Exactly solvable pieces for the SU(3) Heisenberg model on the maple-leaf lattice, J = (3/4, 3/4, 1)

SU(3) spins, each with three colours, sit on the infinite maple-leaf lattice (3⁴.6). Its 2D cell has six sites (A1 to A6), and A4(0,−1) is A4 shifted by (0,−1) cells. Each cell's 15 bonds form three symmetry classes:
class 1, J₁ = 3/4: A1–A2, A1–A5, A2–A5, A3–A4, A3–A6, A4–A6 (making triangles)
class 2, J₂ = 3/4: A1–A4(0,−1), A2–A6, A3–A5(−1,0) (making dimers)
class 3, J₃ = 1: A1–A3(1,0), A1–A6(0,−1), A2–A3, A2–A4(0,−1), A4–A5(−1,0), A5–A6 (making hexagons)
H = Σ J Pᵢⱼ counts each bond once, and Pᵢⱼ swaps two sites' colours. Bound the ground-state energy per site, e.

Decimal bounds are rounded outwards (lower ones down, upper ones up). Gaps and percentages come from the printed numbers.

Let pₖ be the mean of ⟨P⟩ over class k. The classes have 1, 1/2 and 1 bonds per site, so e = (3/4)p₁ + (3/8)p₂ + p₃. An operator inequality on a small piece, averaged over its symmetry copies, constrains p₁, p₂ and p₃ in any state. Minimizing e under such constraints gives a lower bound. A piece's sites are numbered as listed. The sum C of all swaps within a set equals Σ (column − row) over the boxes of its Young diagram, which has at most three rows, and subsets' diagrams combine by the Littlewood–Richardson rule. Diagrams are given by row lengths, in the order of the C terms.

Single bonds allow −1 ≤ p₁, p₂, p₃ ≤ 1, so e ≥ −17/8, with the optimum p = (−1, −1, −1).

Stars.
(a) On the four-arm star {A1, A2, A5, A3(1,0), A6(0,−1)}, P₁₂+P₁₃+P₁₄+P₁₅ = C(1…5) − C(2…5) has minimum −2, at [2,2,1] [2,2] (C = −2, 0) and [3,1,1] [3,1] (C = 0, 2), and next −1, at [4,1] [4] (C = 5, 6). Its bonds 1–2, 1–3 (class 1) and 1–4, 1–5 (class 3) give 2p₁ + 2p₃ ≥ −2, which the last optimum's −4 violates.
(b) The four-arm star {A1, A2, A3(1,0), A4(0,−1), A6(0,−1)} has the levels of (a). Its bonds 1–2 (class 1), 1–4 (class 2) and 1–3, 1–5 (class 3) give p₁ + p₂ + 2p₃ ≥ −2, which the last optimum's −4 violates.
(c) On the five-arm star {A1, A2, A5, A3(1,0), A4(0,−1), A6(0,−1)}, P₁₂+P₁₃+P₁₄+P₁₅+P₁₆ = C(1…6) − C(2…6) has minimum −2, at [3,2,1] [3,2] (C = 0, 2) and [4,1,1] [4,1] (C = 3, 5), and next −1, for example at [2³] [2,2,1] (C = −3, −2). Its bonds 1–2, 1–3 (class 1), 1–5 (class 2) and 1–4, 1–6 (class 3) give 2p₁ + p₂ + 2p₃ ≥ −2, which the last optimum's −5 violates.
By (a), (b) and (c), e = (1/8)(2p₁ + 2p₃) + (1/4)(p₁ + p₂ + 2p₃) + (1/8)(2p₁ + p₂ + 2p₃) ≥ −1/4 − 1/2 − 1/4 = −1, now at p = (0, 0, −1).

Simplices gain nothing, as p = (0, 0, −1) still satisfies both inequalities kept for these pieces: p₁ + p₂ + p₃ ≥ −3, from equal weights on the triangle {A1, A5, A3(1,0)}; and 3p₁ ≥ −3, from equal weights on the triangle {A1, A2, A5}.

Complete multipartite pieces.
(d) On the square {A1, A2, A5, A4(0,−1)} (opposite corners first), P₁₃+P₁₄+P₂₃+P₂₄ = C(1…4) − C(3,4) − C(1,2) has minimum −2, at [2,1,1] [2] [1,1] (C = −2, 1, −1) and [2,2] [2] [2] (C = 0, 1, 1), up to swapping like groups of sites, and next 0, for example at [2,1,1] [1,1] [1,1] (C = −2, −1, −1). Its bonds 1–3, 2–3 (class 1), 1–4 (class 2) and 2–4 (class 3) give 2p₁ + p₂ + p₃ ≥ −2, which the last optimum's −1 satisfies.
They gain nothing, as p = (0, 0, −1) still satisfies both inequalities kept for these pieces. The other is 2p₁ + 2p₃ ≥ −2, from equal weights on the square {A1, A4(1,0), A5, A3(1,0)} (opposite corners first).

Pieces with weighted inner bonds gain nothing, as p = (0, 0, −1) still satisfies all 50 inequalities kept for these pieces, which aren't listed here.

Trial states give upper bounds.
A group of n sites, antisymmetrized in n colours, has P = −1 inside. Between groups of n and m sites with s colours in common, ⟨P⟩ = s/(nm).
Colour {A1, A6(0,−1)} with 1,2, {A2, A3} with 2,3 and {A4, A5(−1,0)} with 1,3, and repeat in every cell. Then p₁ = 1/4, p₂ = 1/4 and p₃ = (3 × (−1) + 3 × 1/4)/6 = −3/8, so e ≤ −3/32 = −0.09375.
Colour {A1, A5, A3(1,0)} with 1,2,3, {A2, A3, A6} with 1,2,3, {A4, A1(0,1), A2(0,1)} with 1,2,3, {A4(0,1), A6(0,1), A1(0,2)} with 1,2,3, {A5(0,1), A3(1,1), A4(1,1)} with 1,2,3 and {A2(0,2), A5(0,2), A6(0,2)} with 1,2,3, and repeat by (1,2) and (1,−1). Then p₁ = (6 × (−1) + 12 × 1/3)/18 = −1/9, p₂ = (6 × (−1) + 3 × 1/3)/9 = −5/9 and p₃ = (6 × (−1) + 12 × 1/3)/18 = −1/9, so e ≤ −29/72 < −0.4027.
Random colours have e = 17/24, and the second state gains 10/9 on that.

Each row keeps the pieces above it, except in the last column. Gaps run from the exact fractions above to the −29/72 of the second state, relative to that gain.
pieces added | inequalities kept for these pieces (the strongest for each left side) | e ≥ | gap | e ≥ from these and single bonds
single bonds | 6 | −2.1250 | 155% | −2.1250
stars | 13 | −1.0000 | 54% | −1.0000
simplices | 2 | −1.0000 | 54% | −2.1250
complete multipartite pieces | 2 | −1.0000 | 54% | −1.3750
pieces with weighted inner bonds | 50 | −1.0000 | 54% | −1.1250
The last column also rests on:
  3p₁ + p₂ + 4p₃ ≥ −4, from weights 2 (3–4, 3–5) and 1 (1–2, 1–3, 1–4, 1–5) on the 5-site piece {A1, A3(1,0), A4(0,−1), A2, A6(0,−1)}
  for complete multipartite pieces, e = (5/8)p₃ + (3/8)(2p₁ + p₂ + p₃) ≥ −5/8 − 3/4 = −11/8
  for pieces with weighted inner bonds, e = (1/8)p₂ + (1/4)(3p₁ + p₂ + 4p₃) ≥ −1/8 − 1 = −9/8
Of the inequalities kept in all rows together, 59 aren't printed above, as no bound in the table needs them.

So −1.0000 ≤ e ≤ −0.4027. The second state leaves slack 14/9 in (a), 10/9 in (b) and 1 in (c). Multiplied by 1/8, 1/4 and 1/8, that is 32.6%, 46.5% and 20.9% of the gap of 43/72. With e ≤ −29/72, single bonds and the lettered inequalities force p₃ ≤ 0.556.

Varying J₁ alone also uses:
  p₂ + 2p₃ ≥ −2, from equal weights on the three-arm star {A1, A3(1,0), A4(0,−1), A6(0,−1)}
The bound is then a broken line:
J₁ | optimal p | e ≥
0 to 1 | (0, 0, −1) | −1
1 to 2 | (−1, 0, 0) | −J₁